The one-dimensional soft-Coulomb model of [He–He–H–H]²⁺

Four electrons on a continuous line repel by w(r) = 1/√(r² + 1), in atomic units. Fixed nuclei of charges 2, 2, 1 and 1 at x = −6, −2, 2 and 6 attract each with v(x) = −2/√((x + 6)² + 1) − 2/√((x + 2)² + 1) − 1/√((x − 2)² + 1) − 1/√((x − 6)² + 1). E is the lowest singlet, and E′ the lowest triplet. Nuclear repulsion is not included.

Bounds, including those on v and orbital energies, are rounded outwards (lower ones down, upper ones up). Gaps come from the printed numbers.

Cutting the line at ±14 with Neumann conditions can only lower E, and v ≥ −0.527 outside. With one, two, three or four electrons out there, their repulsion dropped and the rest bounded as below, the energy is at least −5.724 − 0.527 = −6.251, −4.322 − 2 × 0.527 = −5.376, −2.383 − 3 × 0.527 = −3.964 or −4 × 0.527 = −2.108. So a lower bound for |x| < 14 holds on the whole line, up to −6.251.

At the nuclei, v(−6) = −2 − 2/√17 − 1/√65 − 1/√145 = −2.692, v(−2) = −2/√17 − 2 − 1/√17 − 1/√65 = −2.852, v(2) = −2/√65 − 2/√17 − 1 − 1/√17 = −1.976 and v(6) = −2/√145 − 2/√65 − 1/√17 − 1 = −1.657. Inside the cuts, orbitals 1 to 6 have energies of at least −2.383, −2.203, −1.773, −1.616, −1.400, −1.294. Dropping w gives E ≥ −2 × 2.383 − 2 × 2.203 = −9.172.

A preliminary trial state gives E ≤ −6.78. Bazley's inequality w ≥ P[P(w + c)⁻¹P]⁻¹P − c holds for any projection P and shift c > 0. If P keeps the orbital products with energy under the cutoff −6.78 + 6c, all others stay at or above −6.78, and a finite matrix gives the bound. Projected singly, the pairs in the orbitals (1,1,2,2), even or odd under exchange, would trade means for harmonic means:
pair | number | ⟨w⟩ | 1/⟨1/(w + 0.02)⟩ − 0.02
(1,1) even | 1 | 0.674 | 0.559
(1,2) odd | 3 | 0.377 − 0.083 ≈ 0.294 | 0.265
(1,2) even | 1 | 0.377 + 0.083 ≈ 0.460 | 0.344
(2,2) even | 1 | 0.651 | 0.491
First order is about −9.172 + 0.674 + 3 × 0.294 + 0.460 + 0.651 ≈ −6.505. The cutoff −6.66 keeps 178 singlets and gives −6.809. The best trial state's main configurations in the first eight orbitals have these uncertified weights.
orbitals | energy | in that matrix's lowest state | in the best trial state
(1,1,2,4) | −2 × 2.383 − 2.203 − 1.616 = −8.585 | 0.3133 | 0.3101
(1,1,2,3) | −2 × 2.383 − 2.203 − 1.773 = −8.742 | 0.2404 | 0.2408
(1,1,2,5) | −2 × 2.383 − 2.203 − 1.400 = −8.369 | 0.2126 | 0.2083
(1,1,2,2) | −2 × 2.383 − 2 × 2.203 = −9.172 | 0.0612 | 0.0600
(1,2,2,3) | −2.383 − 2 × 2.203 − 1.773 = −8.562 | 0.0500 | 0.0506
(1,1,2,6) | −2 × 2.383 − 2.203 − 1.294 = −8.263 | 0.0312 | 0.0298
(1,2,2,4) | −2.383 − 2 × 2.203 − 1.616 = −8.405 | 0.0203 | 0.0211
all others | – | 0.0710 | 0.0793

Rayleigh–Ritz with walls at ±14 gives upper bounds, and gaps are relative to w's effect, 2.38.
c | cutoff | Neumann states | lower | upper | gap | time
0.02 | −6.66 | 178 | −6.809 | −6.791 | 0.76% | 0.30 s
0.15 | −5.88 | 509 | −6.8011 | −6.7949 | 0.26% | 0.70 s
0.3 | −4.98 | 1351 | −6.7983 | −6.7957 | 0.11% | 3.1 s
So −6.7983 ≤ E ≤ −6.7957. Removing electrons in turn (the least spin is lowest, by Lieb–Mattis) leaves [He–He–H–H]³⁺ in [−5.7228, −5.7213], costing 1.0729 to 1.0770, then [He–He–H–H]⁴⁺ in [−4.32170, −4.32169], costing 1.39960 to 1.40111, then [He–He–H–H]⁵⁺ in [−2.38242, −2.38241], costing 1.93927 to 1.93929.

The same method encloses the other state.
state | bound without w (inside the cuts) | main orbitals and weight | lower | upper | minus E
lowest triplet | −8.742 | (1,1,2,4), 29% | −6.7931 | −6.7886 | [0.0026, 0.0097]

Moving the four nuclei gives:
spacings | nuclear repulsion | that plus E | E′ − E (≥ 0 by Lieb–Mattis)
3, 3, 3 | 7w(3) + 4w(6) + 2w(9) = 3.0921 | [−4.5100, −4.5055] | [0.0242, 0.0333]
3.5, 3.5, 3.5 | 7w(3.5) + 4w(7) + 2w(10.5) = 2.6784 | [−4.4736, −4.4692] | [0.0077, 0.0183]
4, 4, 4 | 7w(4) + 4w(8) + 2w(12) = 2.35998 | [−4.4384, −4.4357] | [0.0026, 0.0097]
4.5, 4.5, 4.5 | 7w(4.5) + 4w(9) + 2w(13.5) = 2.1080 | [−4.4138, −4.4072] | [0, 0.0109]
5.5, 5.5, 5.5 | 7w(5.5) + 4w(11) + 2w(16.5) = 1.7353 | [−4.382, −4.371] | [0, 0.013]
The total rises at each step outwards.